Two qubits, and one mode with transverse coupling

With Pauli matrices X, Y, Z and an untruncated oscillator a, in units of a's quantum,
H = 0.25(Z₁ + Z₂) + a†a + (X₁ + X₂)(a + a†).
Bound the ground energy E from below, by sums of squares and by constraints on the ground state's moments.

Bounds are rounded outwards (lower ones down, upper ones up). Gaps and percentages come from the printed numbers, unless stated otherwise.

H is real and commutes with Z₁Z₂(−1)^(a†a) and the relabelling (2 → 1, 1 → 2). A Ritz state with up to 20 quanta gives E ≤ −4.016688, which is S ≈ 3.52 below the uncoupled level at −0.500. Dropping the square A†A with A = X₁ + X₂ + a leaves −2 + 0.25(Z₁ + Z₂) − 2X₁X₂, so E ≥ −4.0616, a gap of 0.013 S.

Any other squares A†A may be dropped too, if what remains acts on the qubits alone. Letting A combine a, a† and qubit operators of the same symmetry gives −4.0242, closing 83% of that gap. Further terms in A, the best pair first, with the runners-up in brackets:
X₁X₂a and X₁X₂a†: −4.0177, 98% closed (in their place, the pair with Z₁Z₂a would reach about −4.0209 and that with Y₁Y₂a −4.0209).

Allowing every A that is linear in the oscillator is the same as minimizing ⟨H⟩ over moments of degree 2 with all ⟨A†A⟩ ≥ 0, and gives −4.01766. An eigenstate also has ⟨[H, O]⟩ = 0, which that optimum violates. Of the most violated cases, these four gain most, with shares from unrounded bounds:
[H, X₁Z₂a] = −Z₂ − iX₁Y₂ − X₁Z₂a + 0.5iY₁Z₂a − 2i(X₁Y₂a² + X₁Y₂a†a) has the mean −0.10. Imposed alone, it closes 38% of what is left.
[H, iY₁a] = −Z₁ − iY₁X₂ + 0.5X₁a − iY₁a − 2(Z₁a² + Z₁a†a) has the mean 0.10. Imposed alone, it closes 9.0% of what is left.
[H, X₁X₂a²] = −2(X₁a + X₂a) − 2X₁X₂a² + 0.5i(X₁Y₂a² + Y₁X₂a²) has the mean 0.031. Imposed alone, it closes 3.0% of what is left.
[H, X₁a] = −1 − X₁X₂ − X₁a + 0.5iY₁a has the mean −4.0e-4. Imposed alone, it closes under 1% of what is left.
A ground state has ⟨O†[H, O]⟩ ≥ 0 as well, since O cannot lower its energy. One case limits the fourth moment:
O = a²: ⟨2(X₁a†²a + X₂a†²a) + 2a†²a²⟩ ≤ 0.

In the table O runs over the products whose commutator fits the degree, and ⟨Oᵢ†[H, Oⱼ]⟩ is a positive matrix.
constraints | moments | lower bound | gap/S | time
degree 2: squares | 19 | −4.01766 | 2.8e-4 | 10 ms
and [H, O] | 19 | −4.01694 | 7.2e-5 | 20 ms
and O†[H, O] | 19 | −4.01686 | 4.9e-5 | 30 ms
degree 4: squares alone | 44 | −4.01766 | 2.8e-4 | 40 ms
and O†[H, O] for O = a² | 44 | −4.01708 | 1.1e-4 | 30 ms
and [H, O] | 44 | −4.01680 | 3.2e-5 | 30 ms
and O†[H, O] | 44 | −4.016727* | 1.1e-5 | 90 ms
*Proved, but the solver was too inaccurate to tell whether these constraints give more.
Squares of degree 4 alone gain nothing, as their quartic terms cannot cancel. The solver's residuals are bounded with the ground state's ‖aᵏψ‖ ≤ 2ᵏ, which follows from taking those powers for O. Maximizing ⟨H⟩ under the last row's constraints gives E ≤ −4.016649 with no trial state.

With ⟨H⟩ held below the Ritz bound, the sixth row encloses these moments of the equal mixture of ground states:
moment | first row's optimum (uncertified) | proved
⟨Z₁⟩ | −0.071 | [−0.069, −0.066]
⟨X₁a⟩ | −1.990 | [−1.992, −1.989]
⟨a²⟩ | 3.980 | [3.978, 3.983]
⟨a†a⟩ | 3.978 | [3.975, 3.981]